Building the Kantorovich potential of three atoms on 12 sites of a square lattice

A finite lattice model has three atoms, at most one per site. The sites are A (1,0), B (2,0), C (0,1), D (1,1), E (2,1), F (3,1), G (4,1), H (0,2), J (1,2), K (2,2), L (0,3), M (1,3):

    A B
  C D E F G
  H J K
  L M

The soft-core pair energy 100/(1 + r⁶/8) is rounded to w = 89, 50, 11, 6, 2, 1, 1, 0, 0, 0, 0 at squared distances r² = 1, 2, 4, 5, 8, 9, 10, 13, 16, 17, 20. The mean occupations are ρ = A 0.2, B 0.25, C 0.6, D 0.3, E 0.55, F 0.2, G 0.1, H 0.2, J 0.2, K 0.25, L 0.05, M 0.1. A plan is a mixture of configurations (lists of occupied sites) with these means, and V is the least mean repulsion of any plan. No quantum state with these occupations has less.

The pair energies are
   B  C  D  E  F  G  H  J  K  L  M
A 89 50 89 50  6  1  6 11  6  1  1
B     6 50 89 50  6  2  6 11  0  1
C       89 11  1  0 89 50  6 11  6
D          89 11  1 50 89 50  6 11
E             89 11  6 50 89  2  6
F                89  1  6 50  0  2
G                    0  1  6  0  0
H                      89 11 89 50
J                         89 50 89
K                             6 50
L                               89

Given any potential u on the sites, call a configuration's repulsion minus its sum of u its net energy. If c is the lowest of the 220 net energies, averaging gives V ≥ c + Σ u_i ρ_i. Start from the Hartree potential Σ_{j≠i} w_ij ρ_j, rounded: u = A 113, B 100, C 75, D 177, E 119, F 90, G 28, H 104, J 141, K 107, L 48, M 56. The lowest is AFJ, with c = 23 − 113 − 90 − 141 = −321, so V ≥ −321 + 315.7 = −5.3.

If every lowest configuration has at most k atoms in a set S, but ρ(S) > k, raising u on S by δ gains δ(ρ(S) − k), until a fuller configuration ties. Each step scans many sets for an S with a large gain. It lists the configurations that are lowest, then one that ties with them soonest and its present net energy.
1. S = CE has ρ = 1.15 but gets none from AFJ. AEH has 1 there, at 62 − 113 − 119 − 104 = −274, so δ = 47. Now u = (113, 100, 122, 177, 166, 90, 28, 104, 141, 107, 48, 56), c = −321, V ≥ 48.75.
2. S = BDG has ρ = 0.65 but gets none from AEH, AFJ, CEM. DFH has 1 there, at 62 − 177 − 90 − 104 = −309, so δ = 12. Now u = (113, 112, 122, 189, 166, 90, 40, 104, 141, 107, 48, 56), c = −321, V ≥ 56.55.
3. S = ACDG has ρ = 1.2 but gets 1 from AEH, AFJ, CEM, DFH. CEG has 2 there, at 22 − 122 − 166 − 40 = −306, so δ = 15. Now u = (128, 112, 137, 204, 166, 90, 55, 104, 141, 107, 48, 56), c = −336, V ≥ 59.55.
4. S = BDEJKL has ρ = 1.6 but gets 1 from AEH, AFJ, CEG, CEM, DFH. BCK has 2 there, at 23 − 112 − 137 − 107 = −333, so δ = 3. Now u = (128, 115, 137, 207, 169, 90, 55, 104, 144, 110, 51, 56), c = −339, V ≥ 61.35.
5. S = ACDL has ρ = 1.15 but gets 1 from AEH, AFJ, BCK, CEG, CEJ, CEM, DFH. CDF has 2 there, at 101 − 137 − 207 − 90 = −333, so δ = 6. Now u = (134, 115, 143, 213, 169, 90, 55, 104, 144, 110, 57, 56), c = −345, V ≥ 62.25.
6. S = BDE has ρ = 1.1 but gets at most 1 from AEH, AFJ, BCK, CDF, CEG, CEJ, CEL, CEM, DFH. DEL has 2 there, at 97 − 213 − 169 − 57 = −342, so δ = 3. Now u = (134, 118, 143, 216, 172, 90, 55, 104, 144, 110, 57, 56), c = −348, V ≥ 62.55.
7. S = ABDGJM has ρ = 1.15 but gets at most 1 from AEH, BCK, CDF, CEG, CEJ, CEL, CEM, DEL, DFH. AFJ has 2 there, at 23 − 134 − 90 − 144 = −345, so δ = 3. Now u = (137, 121, 143, 219, 172, 90, 58, 104, 147, 110, 57, 59), c = −351, V ≥ 63.

No set is short now, yet the lowest configurations still can't be mixed into ρ. Maximizing over all potentials at once, a linear program, gives u = (139, 104, 143, 222, 158, 74, 59, 103, 148, 114, 55, 60), c = −338 and V ≥ 63.25. Its lowest configurations do yield a plan, which attains that bound:
probability | configuration | repulsion | sum of u
0.25 | BCK | 6 + 11 + 6 = 23 | 361
0.1 | AEH | 50 + 6 + 6 = 62 | 400
0.1 | AFJ | 6 + 11 + 6 = 23 | 361
0.1 | CDF | 89 + 1 + 11 = 101 | 439
0.1 | CEJ | 11 + 50 + 50 = 111 | 449
0.1 | CEM | 11 + 6 + 6 = 23 | 361
0.1 | DEH | 89 + 50 + 6 = 145 | 483
0.05 | CEG | 11 + 0 + 11 = 22 | 360
0.05 | DEG | 89 + 1 + 11 = 101 | 439
0.05 | DEL | 89 + 6 + 2 = 97 | 435
Hence V = 0.25·23 + 0.1·62 + 0.1·23 + 0.1·101 + 0.1·111 + 0.1·23 + 0.1·145 + 0.05·22 + 0.05·101 + 0.05·97 = 63.25, which is 94.33 below the mean field, Σ_{i<j} w_ij ρ_i ρ_j ≈ 157.58. Relative to that 94.33, the gap was 73% initially, 7.1% after step 2, 2.0% after step 4, 0.74% after step 6 and 0.27% after step 7.

An error in the potential leaves the bound valid, at this price:
change | a lowest configuration | change in c | change in Σ u_i ρ_i | loss
u_C + 5 | BCK | −5 | 3 | 2
u_C − 5 | AEH | 0 | −3 | 3
u_B + 5 | BCK | −5 | 1.25 | 3.75
u_B − 5 | AEH | 0 | −1.25 | 1.25
u_F + 5 | AFJ | −5 | 1 | 4
u_F − 5 | AEH | 0 | −1 | 1
u_G + 5 | CEG | −5 | 0.5 | 4.5
u_G − 5 | AEH | 0 | −0.5 | 0.5